Electrons at fillings 2/9, 2/7 and 3/7 of the n = 1 Landau level, with bare Coulomb repulsion

Spin-polarized electrons on the infinite plane are confined to the n = 1 Landau level, with ν particles per flux quantum. Lengths are in magnetic lengths ℓ, and energies in e²/ℓ. The pair potential is v(r) = 1/r, with transform v̂(k) = 2π/k. The level's form factor is F = 1 − (1/2)x, with x = k². We bound ε, the least interaction energy per particle less the uniform mean field, in this projected model.

Bounds are rounded outwards: lower ones and their terms down, and upper ones (the trial states' energies) up. Gaps and percentages come from the printed numbers.

The guiding centres Rⱼ have a structure factor s = ⟨|Σⱼ exp(ik·Rⱼ)|²⟩/N ≥ 0, averaged over angles and without the mean density's peak. Write x = k² and [f] = ∫s f exp(−x/2) dx. A particle has on average aₘ = 2ν − 2(−1)ᵐ + [Lₘ] ≥ 0 partners of relative angular momentum m, with Laguerre's Lₘ(x). The statistics make aₘ = 0 for even m. With U = (1 − (1/2)x)²/(2√x), ε = ε₀ + [U]/2, where ε₀ = −½∫U exp(−x/2) dx = −0.47000, rounded down. Since s ≥ 0, any W ≤ U has [W] ≤ [U]. A certificate is a W whose moment the constraints bound from below. Interval arithmetic proves each inequality for all x > 0.

Those are the pair constraints. For three-fermion operators O, ⟨O†O + OO†⟩ ≥ 0 gives matrix conditions on the same unknowns. T2 is for a pair with odd m and a hole with angular momentum j about it, up to some m + j. Its diagonal is aₘ/4 + [ψ] ≥ 1, where ψ = 2(i!/(i + l)!) xˡ Lᵢ⁽ˡ⁾(x)² exp(−x/2), i = min(m, j) and l = |m − j|. T1 is for three particles, up to some total angular momentum, and starts with 3a₁ + a₃ ≥ 16 − 16/(3ν).

ν = 2/9.
W = 0.142L₀ + 0.027L₁ + 0.11L₂ + 0.019L₃ = 0.298 − 0.304x + 0.167x²/2 − 0.019x³/6 ≤ U

x | 0.5 | 1 | 1.9 | 4 | 7.7 | 10 | 15
U | 0.3977 | 0.1250 | 0.0009 | 0.2500 | 1.464 | 2.530 | 5.454
W | 0.1665 | 0.0743 | 0.0001 | 0.2153 | 1.462 | 2.441 | 3.838

So [W] = 0.412 − 0.596ν + 0.027a₁ + 0.019a₃, and ε ≥ −0.47000 + 0.13977 = −0.33023.

ν = 2/7.
W = 0.14L₀ + 0.023L₁ + 0.113L₂ + 0.022L₃ + 0.005L₄ + 0.001L₅ = 0.304 − 0.34x + 0.219x²/2 − 0.052x³/6 + 0.01x⁴/24 − 0.001x⁵/120 ≤ U

x | 0.5 | 1 | 2.2 | 4 | 7.8 | 10 | 15 | 20.1
U | 0.3977 | 0.1250 | 0.0034 | 0.2500 | 1.506 | 2.530 | 5.454 | 9.134
W | 0.1603 | 0.0652 | 0.0030 | 0.2395 | 1.503 | 2.521 | 5.357 | 8.001

So [W] = 0.424 − 0.608ν + 0.023a₁ + 0.022a₃ + 0.001a₅, and ε ≥ −0.47000 + 0.12514 = −0.34486.

ν = 3/7. Use T2 for m = 1 and j = 2, with ψ = x(2 − x)² exp(−x/2). The optimum with pair constraints alone violates it, with a₁/4 + [ψ] = 0.694.
W = 0.1059L₀ + 0.016575L₁ + 0.0882L₂ + 0.007L₃ + 0.0351ψ = 0.217675 − 0.213975x + 0.1092x²/2 − 0.007x³/6 + 0.0351ψ ≤ U

x | 0.5 | 1 | 1.8 | 4 | 6.7 | 12.3
U | 0.3977 | 0.1250 | 0.0037 | 0.2500 | 1.067 | 3.781
W | 0.1549 | 0.0784 | 0.0036 | 0.2367 | 1.066 | 3.773

So [W] ≥ 0.19881 + 0.0044a₃ + 0.0351(a₁/4 + [ψ] − 1) + 0.0026(3a₁ + a₃ − 32/9), and ε ≥ −0.47000 + 0.09940 = −0.37060.

Upper bounds come from Hartree–Fock states. Uniform occupation gives νε₀, and each density wave adds its direct energy less its exchange.

State | ν = 2/9 | ν = 2/7 | ν = 3/7
uniform occupation | −0.1044 | −0.1342 | −0.2014
stripes | −0.2639 (period 5.3) | −0.2883 (period 5.1) | −0.3309 (period 5.1)
triangular Wigner crystal | −0.2957 | −0.3092 | −0.3310
triangular crystal of 2-particle bubbles | −0.2545 | −0.2927 | −0.3389
triangular crystal of 3-particle bubbles | – | −0.2486 | −0.3258

Optimized lower bounds follow, first from the pair constraints up to a given m, and last with one group of them left out.

Constraints | ν = 2/9 | ν = 2/7 | ν = 3/7 | Time
s ≥ 0 alone | −0.4700 | −0.4700 | −0.4700 | –
m ≤ 1 | −0.4700 | −0.4700 | −0.4700 | 0.04 s
m ≤ 3 | −0.3296 | −0.3461 | −0.3759 | 0.05 s
m ≤ 5 | −0.3204 | −0.3439 | −0.3758 | 0.08 s
m ≤ 7 | −0.3198 | −0.3430 | −0.3757 | 0.06 s
m ≤ 11 | −0.3195 | −0.3426 | −0.3753 | 0.08 s
m ≤ 15 | −0.3193 | −0.3423 | −0.3752 | 0.1 s
m ≤ 19 | −0.3191 | −0.3422 | −0.3752 | 0.1 s
pairs and T1 to 15 | −0.3191 | −0.3422 | −0.3697 | 0.2 s
pairs and T2 to 4 | −0.3191 | −0.3422 | −0.3703 | 0.2 s
pairs and T2 to 10 | −0.3181 | −0.3361 | −0.3636 | 0.3 s
pairs and T1 to 15 and T2 to 16 | −0.3151 | −0.3325 | −0.3607 | 1.3 s
m ≤ 19 without the statistics' zeros | −0.3194 | −0.3433 | −0.3756 | –
m ≤ 19 without aₘ ≥ 0 | −0.3461 | −0.3562 | −0.3790 | –

With gaps relative to the best trial state's gain over uniform occupation:
At ν = 2/9, −0.3151 ≤ ε ≤ −0.2957 (10%); T1 and T2 close 17% of the gap that pairs leave.
At ν = 2/7, −0.3325 ≤ ε ≤ −0.3092 (13%); T1 and T2 close 29% of the gap that pairs leave.
At ν = 3/7, −0.3607 ≤ ε ≤ −0.3389 (16%); T1 and T2 close 40% of the gap that pairs leave.

The first amplitudes at the relaxations' optima are uncertified, and 0 means under 0.0005.

m | 1 | 3 | 5 | 7
pseudopotential Vₘ | 0.415 | 0.315 | 0.232 | 0.194
ν = 2/9: aₘ with pair constraints | 0 | 0 | 0 | 3.39
with T1 and T2 | 0 | 0 | 1.14 | 0.93
in the best trial state | 0.03 | 0.31 | 1.03 | 1.64
ν = 2/7: aₘ with pair constraints | 0 | 0 | 2.73 | 3.58
with T1 and T2 | 0.24 | 0 | 2.68 | 1.22
in the best trial state | 0.13 | 0.89 | 1.81 | 1.74
ν = 3/7: aₘ with pair constraints | 0.88 | 0 | 5.19 | 1.67
with T1 and T2 | 1.16 | 0.43 | 3.04 | 1.89
in the best trial state | 1.21 | 1.09 | 1.87 | 2.22